Vibrational levels v = 0 to 8 of ⁹Be¹⁹F

The ²Σ⁺ state of ⁹Be¹⁹F, not rotating and with electron spin ignored, is modelled in cm⁻¹ on the whole line by

H = −8.935 d²/dx² + V, V = 42100y² − 3200y³ + 5000y⁴ − 800y⁵, y = 1 − e⁻ˣ < 1.

Here x = 1.8(r − 1.375) for a bond length r in Å, and the reduced mass 6.1126 u gives the kinetic coefficient K = 8.935. V was fitted to CCSD(T)/def2-TZVPP energies from 1.15 to 1.80 Å (rms error 10 cm⁻¹ about its unrounded minimum) and made to keep a single well outside that range; the rounded numbers define H.

Enclose the eigenvalues E₀ < … < E₈. Could a single Morse curve have these 9 levels? All claims are about this model, not about experiment.

Bounds, including derived ones and any figure marked "at least", are rounded outwards (lower ones down, upper ones up). Unless stated otherwise, widths and differences come from the printed numbers.

A lower bound on E₈ from a trial function needs one on E₉ first. The Morse curve M = 42300(y − 0.003)² − 38 lies under V, since V − M ≈ 37.62 + 253.8y − 200y² − 3200y³ + 5000y⁴ − 800y⁵ is never negative for y ≤ 1 (Sturm's theorem). Its levels, 1225.865(v + ½) − 8.935(v + ½)² − 38, are lower bounds by the min–max principle: E₀ ≥ 572.6, E₁ ≥ 1780.6, E₂ ≥ 2970.8, E₃ ≥ 4143.0, E₄ ≥ 5297.4, E₅ ≥ 6433.9, E₆ ≥ 7552.6, E₇ ≥ 8653.3, E₈ ≥ 9736.2 and E₉ ≥ 10801.3.

As trial functions take φ_v = exp(−(68.4 − v)x − 69.3e⁻ˣ) L_v^(136.8 − 2v)(138.6e⁻ˣ), with L a Laguerre polynomial. They are the eigenfunctions of a Morse curve close to 42910(y − 0.00577)², and their mean energies ε and variances σ² are rational. Kato's inequalities, ε − σ²/(β − ε) ≤ E_v ≤ ε + σ²/(ε − α) for E_(v−1) ≤ α < ε < β ≤ E_(v+1), pass each level's best bound so far to its neighbour. Going down, the first step is 9812.75 − 5607/(10801.3 − 9812.75) for E₈. Going up from E₀ ≤ 612.7, the first step is 1821.80 + 3009/1209.1 for E₁.

v | ε | σ² | lower | upper
0 | 612.70 | 1298 | 611.6 | 612.7
1 | 1821.80 | 3009 | 1819.2 | 1824.3
2 | 3014.11 | 3562 | 3011.0 | 3017.2
3 | 4189.59 | 3412 | 4186.6 | 4192.5
4 | 5348.18 | 2981 | 5345.5 | 5350.8
5 | 6489.83 | 2655 | 6487.4 | 6492.2
6 | 7614.51 | 2783 | 7611.9 | 7617.0
7 | 8722.16 | 3675 | 8718.7 | 8725.5
8 | 9812.75 | 5607 | 9807.0 | 9818.0

Lehmann's method uses all functions at once: if (H − λ)(H − 10801.3) is negative on a j-dimensional space, at least j levels lie between λ and 10801.3, and as at most 9 lie below that, E_(9−j) > λ. Take exp(−(60.4 + k)x − 69.3e⁻ˣ) for k = 0, …, N − 1, which span φ₀ to φ₈ at N = 9. With Ritz values from above, the widths for some of the levels, in parts per million of the fundamental (1210 cm⁻¹), are as follows. The first row is the table above, and the others are taken before rounding. Only the first row's time includes optimizing the exponents.

functions | E₀ | E₁ | E₄ | E₆ | E₇ | E₈ | time
one each | 910 | 4200 | 4400 | 4200 | 5600 | 9100 | 900 ms
N = 9 | <0.001 | 0.016 | 44 | 500 | 1200 | 4000 | 30 ms
N = 13 | <0.001 | <0.001 | 0.0017 | 0.18 | 1.1 | 10 | 20 ms
N = 17 | <0.001 | <0.001 | <0.001 | <0.001 | <0.001 | <0.001 | 20 ms

For v = 3, 4 and 5, ε is provably below E_v (by up to 0.23), so the mean alone would have been a false upper bound. The best of these enclosures for ⁹Be¹⁹F, rounded outwards, are:

v | E_v | E_v − 2E_(v−1) + E_(v−2)
0 | [611.6721, 611.6722] | –
1 | [1821.3644, 1821.3645] | –
2 | [3014.0777, 3014.0778] | [−16.9792, −16.9788]
3 | [4189.7730, 4189.7731] | [−17.0182, −17.0178]
4 | [5348.4129, 5348.4130] | [−17.0556, −17.0552]
5 | [6489.9618, 6489.9619] | [−17.0912, −17.0908]
6 | [7614.3855, 7614.3856] | [−17.1254, −17.1250]
7 | [8721.6514, 8721.6515] | [−17.1580, −17.1576]
8 | [9811.7282, 9811.7283] | [−17.1893, −17.1889]

A Morse spectrum has equal second differences, so these levels are not one. Extrapolating it from the lowest three gives 28E₂ − 48E₁ + 21E₀ for v = 8. That lies in [9813.7937, 9813.8034], and is too high by at least 2.0 cm⁻¹.

Gaps and ratios use the printed bounds unless stated. Intermediate decimals and uncertified values are each rounded from full precision.